Ground-state bootstrap of an anharmonic well in a magnetic field

A spinless particle of unit mass and charge moves in ℝ², with ħ = 1, in a uniform field B = 0.5 across the plane. H = ½(p − A)² + V, with A = ½B(−y, x) and
  V = 0.5x² + 0.1x⁴ + 2y² + 0.25y⁴ − 0.1x²y² + 2y.
Bound the ground energy E₀ on both sides.

Bounds, including those on V and trial energies, are rounded outwards (lower ones down, upper ones up). Widths, growth factors and percentages come from the printed numbers, and keep two significant digits.

Expanded,
  H = 0.5p_x² + 0.5p_y² − 0.25xp_y + 0.25yp_x + 0.1x⁴ − 0.1x²y² + 0.25y⁴ + 0.53125x² + 2.03125y² + 2y.
Means are averaged over the symmetry x → −x with complex conjugation. The equations of motion are
  i[H, x] = p_x + 0.25y
  i[H, y] = p_y − 0.25x
  i[H, p_x] = 0.25p_y − 0.4x³ + 0.2xy² − 1.0625x
  i[H, p_y] = −0.25p_x + 0.2x²y − y³ − 4.0625y − 2
and stationarity gives
  O = x: ⟨p_x⟩ + 0.25⟨y⟩ = 0
  O = p_y: (−20⟨p_x⟩ + 16⟨x²y⟩ − 80⟨y³⟩ − 325⟨y⟩ − 160)/80 = 0
  O = xy: ⟨xp_y⟩ + ⟨yp_x⟩ − 0.25⟨x²⟩ + 0.25⟨y²⟩ = 0
  O = xp_x: (80⟨p_x²⟩ + 20⟨xp_y⟩ + 20⟨yp_x⟩ − 32⟨x⁴⟩ + 16⟨x²y²⟩ − 85⟨x²⟩)/80 = 0
  O = yp_y: (80⟨p_y²⟩ − 20⟨xp_y⟩ − 20⟨yp_x⟩ + 16⟨x²y²⟩ − 80⟨y⁴⟩ − 325⟨y²⟩ − 160⟨y⟩)/80 = 0
No operator lowers the ground energy, so ⟨O†[H, O]⟩ ≥ 0:
  O = x − iy: −⟨xp_y⟩ + ⟨yp_x⟩ + 0.25⟨x²⟩ + 0.25⟨y²⟩ + 1 ≥ 0
  O = p_x + ip_y: (−20⟨p_x²⟩ − 20⟨p_y²⟩ + 32⟨x³p_y⟩ + 16⟨x²yp_x⟩ − 16⟨xy²p_y⟩ − 80⟨y³p_x⟩ + 85⟨xp_y⟩ − 325⟨yp_x⟩ − 160⟨p_x⟩ + 40⟨x²⟩ + 112⟨y²⟩ + 205)/80 ≥ 0
  O = p_x − ip_y: (20⟨p_x²⟩ + 20⟨p_y²⟩ − 32⟨x³p_y⟩ − 16⟨x²yp_x⟩ + 16⟨xy²p_y⟩ + 80⟨y³p_x⟩ − 85⟨xp_y⟩ + 325⟨yp_x⟩ + 160⟨p_x⟩ + 40⟨x²⟩ + 112⟨y²⟩ + 205)/80 ≥ 0
  O = p_x − ix: (−160⟨p_x²⟩ + 40⟨xp_y⟩ − 40⟨yp_x⟩ − 64⟨x⁴⟩ + 32⟨x²y²⟩ − 74⟨x²⟩ − 16⟨y²⟩ + 165)/160 ≥ 0
  O = p_y − iy: (−160⟨p_y²⟩ + 40⟨xp_y⟩ − 40⟨yp_x⟩ + 32⟨x²y²⟩ − 160⟨y⁴⟩ − 16⟨x²⟩ − 410⟨y²⟩ − 320⟨y⟩ + 405)/160 ≥ 0
Products of x and p are Weyl-ordered.

The lowest Landau level and V ≥ −0.487, which a sum of squares proves, give E₀ ≥ −0.237. With mixed moments, H equals 1.11 + v†Gv, where the positive pivots of G's Gaussian elimination show that it is a sum of squares:
  v = (ip_y, p_x, y², x², y, ix, 1), G = [0.5, 0.0769, −0.0959, 0.01918, 1.005, −0.125, 0.4433; 0.0769, 0.5, 0, 0, 0.125, −0.5386, 0; −0.0959, 0, 0.25, −0.05, 0, 0.0083, −0.0777; 0.01918, 0, −0.05, 0.1, 0, −0.00166, −0.02676; 1.005, 0.125, 0, 0, 2.18665, −0.2198, 0.9041; −0.125, −0.5386, 0.0083, −0.00166, −0.2198, 0.58477, −0.0383; 0.4433, 0, −0.0777, −0.02676, 0.9041, −0.0383, 0.4336], pivots ≈ 0.50, 0.49, 0.23, 0.090, 0.0026, 9.5×10⁻⁴, 0.010
So E₀ ≥ 1.11.

By themselves, squares O†O with O above weight 2 add nothing, since their leading terms can't cancel. They count in the rows that impose both ⟨O†O⟩ ≥ 0 and ⟨O†[H, O]⟩ ≥ 0. The weights are 1 for x and y and 2 for each momentum. The table has the least and greatest ⟨H⟩ that the constraints allow, for all O up to a weight, from exactly checked semidefinite duals. The width between them is relative to E₀ − min V ≈ 1.67.

constraints | free moments | lower | upper | width | seconds
squares only | 16 | 1.121 | none | — | 0.02
both, weight 2 | 13 | 1.121 | 1.270 | 0.089 | 0.04
both, weight 3 | 27 | 1.18175 | 1.1842 | 0.0015 | 0.09
both, weight 4 | 43 | 1.18194352 | 1.1819536 | 6.0×10⁻⁶ | 0.4
both, weight 5 | 70 | 1.18194384 | 1.18194385 | 6.0×10⁻⁹ | 2

A trial state with 46 oscillator states a mode gives E₀ ≤ 1.18194385. With constraints left out at weight 3, each bound's distance from the opposite end of the best interval, [1.18194384, 1.18194385], grows by the factor in brackets:

restriction | lower | upper
momenta appear in no product | 1.1807 (×6.4) | 1.269 (×39)
no O above weight 2 mixes variables | 1.1800 (×10) | 1.1853 (×1.5)
⟨O†[H, O]⟩ ≥ 0 only to weight 2, stationarity kept | 1.121 (×310) | 1.270 (×39)
⟨O†O⟩ only to weight 2 | 1.121 (×310) | 1.266 (×37)

With ⟨H⟩ at most the trial state's energy, the constraints bound other means, beside uncertified values.

mean of | certified at weight 3 | an optimum with squares only
L = xp_y − yp_x | [0.06011, 0.06047] | 0.065
x² + y² | [0.8172, 0.8184] | 0.87
y | [−0.42235, −0.42214] | −0.42
x² − y² | [0.0199, 0.0213] | 0.065
(x² + y²)² | [1.2401, 1.2462] | 0.93

The trial states (x + iy)ᵐ exp(−(x² + y²)/4v) have energies
  m = 0: 0.25/v + 2.5625v + 0.95v² ≤ 1.685 at v = 0.28
  m = 1: 0.5/v − 0.25 + 5.125v + 2.85v² ≤ 3.194 at v = 0.27
At B = 0, weight 3 and a trial state put the ground energy in [1.16362, 1.16384], so the diamagnetic shift is in [0.018103, 0.018324]. Keeping the zero-field state adds B²⟨x² + y²⟩/8 ≈ 0.02573, which is 40% above the shift's upper bound. In other fields, at weight 3:

B | E₀ | ⟨xp_y − yp_x⟩
0.25 | [1.1681, 1.1707] | [0.0295, 0.0308]
0.75 | [1.2041, 1.2066] | [0.0894, 0.0912]
1 | [1.2350, 1.2374] | [0.1193, 0.1213]